A donor with three different masses

The masses along x, y and z are 1, 5/3 and 10. In effective atomic units H = ½p_x² + 0.3p_y² + 0.05p_z² − 1/r. Enclose E, the second level with odd parity under x → −x, even parity under y → −y and even parity under z → −z, in the 3D continuum.

Bounds are rounded outwards (lower ones down, upper ones up). Gaps and percentages come from the printed numbers.

Lowering every inverse mass to 0.1 leaves a Coulomb level with n = 3, so E ≥ −1/(2·0.1·3²) ≥ −0.5556.

To prove E ≥ ε, show that H − ε has at most one negative eigenvalue. For a share t of the kinetic energy, write H − ε = [t(p² + λ²)/2 − 1/r] + W. The bracket is diagonal in the Sturmians, which are Coulomb functions with the common exponent λ and ⟨1/r⟩ = 1. Its entries are tλn − 1, with n = radial nodes + ℓ + 1, so only the first few are negative. W is a sum of squares ‖Xψ‖². Projecting each Xψ on a few Sturmians can only lower it, and leaves a finite matrix (Bazley–Fox).

Take t = 0.1, λ = 1.75 and ε = −0.1532, so that W = 0.45p_x² + 0.25p_y² + 0.000075. Drop the last term, which is positive. Let c₁ to c₈ be ψ's coefficients on (nℓ, abs(m)) = (2p, 1), (3p, 1), (4p, 1), (4f, 3), (4f, 1), (5p, 1), (5f, 3), (5f, 1). The bracket is nonnegative on all others, and on these it gives
  −0.65c₁² − 0.475c₂² − 0.3c₃² − 0.3c₄² − 0.3c₅² − 0.125c₆² − 0.125c₇² − 0.125c₈².
Projected on n ≤ 4, the term in p_x² adds
  0.9250(c₁ + (33/74)c₂ − (8√10/185)c₃ − (18/37)c₄ + 0.3768c₅ − (6√5/185)c₆ − (9√2/74)c₇ + (9√30/370)c₈)²
  + 1.054(c₂ + (7√10/55)c₃ + (1/33)c₄ − (√15/165)c₅ − (4√5/55)c₆ − (3√2/11)c₇ + (3√30/55)c₈)²
  + 0.9020(c₃ + (√10/42)c₄ − (√6/42)c₅ + (√2/2)c₆ + (2√5/21)c₇ − (2√3/21)c₈)²
  + 0.4500(c₄ + (√2/4)c₇)²
  + 0.4500(c₅ + (√2/4)c₈)²
  + 0.3938(c₆)²
  + 0.3938(c₇)²
  + 0.3938(c₈)².
The term in p_y² adds
  0.1667(c₁ + (3/8)c₂ − (√10/10)c₃ + (3/2)c₄ + (√15/10)c₅ − (3√5/40)c₆ + (3√2/8)c₇ + (√30/40)c₈)²
  + 0.1641(c₂ − (√5/5)c₆ + √2 c₇ + (√30/15)c₈)².
The sum has the diagonal 0.442, 0.950, 0.807, 0.750, 0.310, 0.790, 0.925, 0.485. Eliminating c₈ down to c₁ gives the pivots 0.485, 0.913, 0.706, 0.214, 0.579, 0.274, −0.226, 0.148. With only one negative pivot, E ≥ −0.1532.

Now every square is projected on n ≤ N + 1 and ℓ ≤ max ℓ + 1. The upper bound is Rayleigh–Ritz's on n ≤ N, with its own λ, and both are checked in interval arithmetic.
N | max ℓ | functions | λ | t | lower | upper | gap/binding | seconds, given λ
3 | 2 | 2 | 1.7 | 0.099 | −0.153 | −0.075 | 0.76 | 0.03
4 | 3 | 5 | 1.7 | 0.094 | −0.136 | −0.081 | 0.53 | 0.03
6 | 5 | 14 | 1.5 | 0.099 | −0.115 | −0.0950 | 0.19 | 0.03
8 | 7 | 30 | 1.5 | 0.094 | −0.1067 | −0.1004 | 0.061 | 0.04
11 | 10 | 70 | 1.2 | 0.099 | −0.10376 | −0.10249 | 0.012 | 0.04
15 | 11 | 154 | 1.5 | 0.091 | −0.10326 | −0.10298 | 0.0027 | 0.07
21 | 13 | 336 | 1.5 | 0.091 | −0.103173 | −0.103109 | 6.2e-4 | 0.2
29 | 16 | 672 | 1.2 | 0.099 | −0.103153 | −0.103138 | 1.5e-4 | 1
The binding energy obeys 0.103138 ≤ −E ≤ 0.103153, and relative gaps use its lower end. The earlier lower bounds fall short of the best upper one by 439% (heaviest mass) and 49% (the worked projection).

At N = 15 and ε = −0.10326, W = 0.4545p_x² + 0.2545p_y² + 0.0045p_z² + 0.000885. Without the term in p_x², the bound is −0.40; without p_y², the bound is −0.138; without p_z², the bound is −0.1059.

Keeping only the lowest angular momenta, at N = 15 and the same λ, with t searched afresh:
max ℓ | its weight in ψ at N = 29 (uncertified) | lower | upper
1 | 0.6309 | none found | −0.075
3 | 0.2179 | −0.126 | −0.089
5 | 0.1064 | −0.1102 | −0.0973
7 | 0.0336 | −0.1051 | −0.1011
9 | 0.0087 | −0.10360 | −0.10257

The best Ritz function's moments (uncertified) are ⟨1/r⟩ ≈ 0.206, ⟨x²⟩ ≈ 28.3, ⟨y²⟩ ≈ 7.09, ⟨z²⟩ ≈ 8.70, ⟨p_x²⟩ ≈ 0.120, ⟨p_y²⟩ ≈ 0.0561 and ⟨p_z²⟩ ≈ 0.526.

Other levels, bounded the same way:
sector | level | lower | upper | level − E ≥ | ≤
even in x, even in y, even in z | 1 | −1.12129 | −1.12107 | −1.01816 | −1.01791
even in x, even in y, odd in z | 1 | −0.45667 | −0.45663 | −0.35354 | −0.35347
even in x, odd in y, even in z | 1 | −0.24325 | −0.24323 | −0.14012 | −0.14007
odd in x, even in y, even in z | 1 | −0.19356 | −0.19355 | −0.09043 | −0.09039

Varying the mass along z:
mass along z | binding at least | at most
3 | 0.07684 | 0.07685
7 | 0.09413 | 0.09415
10 | 0.10313 | 0.10316
14 | 0.11209 | 0.11238